A one-dimensional cluster A₂B₂ with contact forces

The real line holds two bosons A of mass 9 and two bosons B of mass 2. H = Σpᵢ²/2mᵢ + Σgᵢⱼδ(xᵢ − xⱼ) over six pairs (ħ = 1), where g(AA) = −2, g(AB) = −2 and g(BB) = −1. Is A₂B₂ stable, and where is the bottom E of its spectrum?

Decimal bounds, including those on the margin of stability, are rounded outwards (lower ones down, upper ones up). Percentages come from the printed bounds.

A pair of reduced mass μ has the cusp exp(−κ|x|), with κ = −μg: κ(AA) = 2 × 9/2 = 9, κ(AB) = 2 × 18/11 = 36/11 and κ(BB) = 1 × 1 = 1. So A₂ is bound at −½ × 9 × 2 = −9, AB is bound at −½ × 36/11 × 2 = −36/11 and B₂ is bound at −½ × 1 × 1 = −1/2.

Hall–Post: the internal kinetic energy is the sum of the pairs' relative ones with weights (mᵢ + mⱼ)/22, and each weight divides that pair's energy. That gives E ≥ −9/(9/11) − 4 × (36/11)/(1/2) − (1/2)/(2/11) = −1757/44 ≥ −39.9319.

Barta: E is at least the least Hψ/ψ of any positive ψ. The product ψ of the six cusps cancels every δ, and decays in each gap at the rate a = Σκ of the pairs spanning it. With vᵢ = −∂ᵢ ln ψ/mᵢ, the four orderings up to reflection have
ordering | a | v | Hψ/ψ = −Σ½mv² | probability
AABB | 171/11, 144/11, 83/11 | −19/11, 3/11, 61/22, 83/22 | −3249/242 − 81/242 − 3721/484 − 6889/484 = −785/22 | 0.3574
ABAB | 171/11, 182/11, 83/11 | −19/11, −1/2, 1, 83/22 | −3249/242 − 1/4 − 9/2 − 6889/484 = −713/22 | 0.2827
ABBA | 171/11, 182/11, 171/11 | −19/11, −1/2, 1/2, 19/11 | −3249/242 − 1/4 − 1/4 − 3249/242 = −6619/242 | 0.0686
BAAB | 83/11, 182/11, 83/11 | −83/22, −1, 1, 83/22 | −6889/484 − 9/2 − 9/2 − 6889/484 = −9067/242 | 0.2913
The least value, in BAAB, proves E ≥ −9067/242 ≥ −37.4670. The probabilities go as 1/Πa, halved for ABBA and BAAB with no separate mirror image, and averaging with their unrounded values gives E ≤ −34.7047.

The v need not be a gradient. Squaring ∂ᵢ + mᵢvᵢ proves E ≥ −max Σ½mv² whenever the separation speeds of two neighbours, before and after their exchange, add up to at least −2g: 4 for AA, 4 for AB and 2 for BB. The optimum rounds to this, with v reversed and negated in mirror images.
ordering | v | Σ½mv²
AABB | −1.71, 0.29, 2.72, 3.72 | 34.7737
ABAB | −1.85, −0.44, 1.13, 3.68 | 34.8833
ABBA | −1.95, −0.5, 0.5, 1.95 | 34.7225
BAAB | −3.59, −1, 1, 3.59 | 34.7762
In AABB, for instance, AA has 2 × 2 = 4, AB has 2.43 + 1.57 = 4 with ABAB and BB has 2 × 1 = 2. Hence E ≥ −34.8833.

For an upper bound, let the rate in a gap depend freely on the two groups that it separates: a = 15.9 for A–AB₂, 7.3 for B–A₂B, 12.9 for A₂–B₂ and 16.8 for AB–AB.
ordering | probability, rounded to sum to 1 | v | Σ½mv² | contacts Σga
AABB | 0.3597 | −53/30, 1/3, 2.8, 3.65 | 35.71 | −31.8 − 25.8 − 7.3 = −64.9
ABAB | 0.2762 | −53/30, −0.45, 19/18, 3.65 | 32.58 | −31.8 − 33.6 − 14.6 = −80
ABBA | 0.0634 | −53/30, −0.45, 0.45, 53/30 | 28.50 | −31.8 − 16.8 − 31.8 = −80.4
BAAB | 0.3007 | −3.65, −19/18, 19/18, 3.65 | 36.67 | −14.6 − 33.6 − 14.6 = −62.8
The unrounded entries give E ≤ −34.7433, and sums of 3, 8 and 24 such functions, with identical particles told apart and then symmetrized, give −34.7501, −34.7613 and −34.7628 (1.0 s).

Against E ≤ −34.7628, relative gaps are 15% for Hall–Post, 7.8% for Barta and 0.11% for the unrounded v, whose bound is −34.8010 (10 ms). Uncertified, the optimum's multipliers (and the trial state) give probability 0.365 (0.362) to AABB, 0.311 (0.303) to BAAB and 0.268 (0.274) to ABAB, the trial state's three likeliest orderings, while ⟨δ⟩ is 10.66 (10.73) for AA, 5.57 (5.54) for AB and 3.76 (3.73) for BB.

The same bound on the fragments gives thresholds of at least −20.0677 for B + A₂B, −19/2 for A₂ + B₂, at least −8.6285 for A + AB₂ and −72/11 for AB + AB. So A₂B₂ is stable, by at least 14.6951, or about 42% of |E|.